Quantum Max Cut on a triangle-free graph with 12 vertices and 18 edges

On 12 qubits, hᵢⱼ = (1 − SWAPᵢⱼ)/2 projects on a singlet. Bound the top eigenvalue λ of Σ hᵢⱼ over the 18 edges 1–2, 1–10, 2–3, 2–6, 3–4, 3–11, 4–5, 5–6, 5–8, 5–11, 6–7, 6–10, 7–8, 8–9, 9–10, 9–12, 10–11, 11–12.

Bounds are rounded outwards (lower ones down, upper ones up). Percentages come from the printed bounds, and the share of λ that the matching achieves is rounded down.

Any state's score bounds λ from below. A maximum cut, {1,4,6,8,9,11} | {2,3,5,7,10,12}, misses 2–3, 8–9, and scores 16/2 as a product state. Singlets on the matching 1–2, 3–4, 5–8, 6–7, 9–10, 11–12 leave 1/4 on the other edges, and score 6 + 12/4 = 9.

From above, a star of d edges has Σh ≤ (d+1)/2, so the positive parts of 2⟨h⟩ − 1 form a fractional matching. Its dual, yᵢ + yⱼ ≥ 1 with y = 1/2 on every vertex, gives λ ≤ (18 + 6)/2 = 12.

Squares of Hermitian operators are nonnegative, and expand by h² = h and {hᵢⱼ, hᵢₖ} = (hᵢⱼ + hᵢₖ − hⱼₖ)/2. Images are under the 4 symmetries generated by (1 4)(2 3)(5 10)(6 11)(7 12)(8 9) and (1 7 4 12)(2 8 3 9)(5 11 10 6).
  (3 − 2(h₁,₂ + h₁,₁₀))² = 9 − 6(h₁,₂ + h₁,₁₀) − 2h₂,₁₀, weight 45, 4 images
  (7 − 4h₁,₂ − 3(h₂,₃ + h₂,₆))² = 49 − 28h₁,₂ − 22.5(h₂,₃ + h₂,₆) − 6(h₁,₃ + h₁,₆) − 4.5h₃,₆, weight 16, 4 images
  (8 − 4h₁,₁₀ − 3(h₆,₁₀ + h₉,₁₀ + h₁₀,₁₁))² = 64 − 30h₁,₁₀ − 24(h₆,₁₀ + h₉,₁₀ + h₁₀,₁₁) − 6(h₁,₆ + h₁,₉ + h₁,₁₁) − 4.5(h₆,₉ + h₆,₁₁ + h₉,₁₁), weight 15, 4 images
The weighted sum is ≥ 0, with constant 4×45×9 + 4×16×49 + 4×15×64 = 8596. Dropping non-edges, each coefficient of −h should reach 720:
  1–2, 3–4, 7–8, 9–12: 45×6 + 16×28 = 718, short by 2 each
  1–10, 4–5, 6–7, 11–12: 45×6 + 15×30 = 720
  2–3, 8–9: 2×16×22.5 = 720
  2–6, 3–11, 5–8, 9–10: 16×22.5 + 15×24 = 720
  5–6, 5–11, 6–10, 10–11: 2×15×24 = 720
Since h ≤ 1, λ ≤ (8596 + 8)/720 = 11.95.

Diagonalization certifies 10.82503 ≤ λ ≤ 10.82504. Measured from the lower end, the stars are 11% off and these squares 10%. At level k of a hierarchy, a semidefinite program finds the best sum of squares of degree-k polynomials in Paulis or swaps:
  Pauli level 1 (18 moments): λ ≤ 15.5105, 43% off
  swap level 1 (402 moments, 0.1 s): λ ≤ 11.1369, 2.9% off
  Pauli level 2 (402 moments, 0.4 s): λ ≤ 10.9305, 0.97% off
  swap level 1 plus products of two edges (1650 moments, 7 s): λ ≤ 10.82567, 0.0059% off

Uncertified ⟨h⟩ at swap level 1 (in brackets, the top eigenstate), for one edge of each symmetry class: 0.78 (0.86) on 1–2, 0.62 (0.54) on 1–10, 0.47 (0.29) on 2–3, 0.59 (0.56) on 2–6, 0.56 (0.60) on 5–6.

Total spin 6 scores 0. For each lower total spin S, the top eigenvalue, and its bound from swap level 1 with ⟨hS²⟩ = S(S+1)⟨h⟩ imposed:
  S = 5, irrep [11,1], dimension 12 − 1 = 11: x/2 ≈ 3.281, where x² − 9x + 16 = 0; bound 3.281
  S = 4, irrep [10,2], dimension 66 − 12 = 54: 5.838; bound 6.051
  S = 3, irrep [9,3], dimension 220 − 66 = 154: 7.636; bound 8.248
  S = 2, irrep [8,4], dimension 495 − 220 = 275: 9.046; bound 9.833
  S = 1, irrep [7,5], dimension 792 − 495 = 297: 10.221; bound 10.797
  S = 0, irrep [6,6], dimension 924 − 792 = 132: 10.825; bound 11.102
Only S = 0 has a bound reaching λ.

By the printed squares alone, the matching achieves 9/11.95 ≥ 75.3% of λ.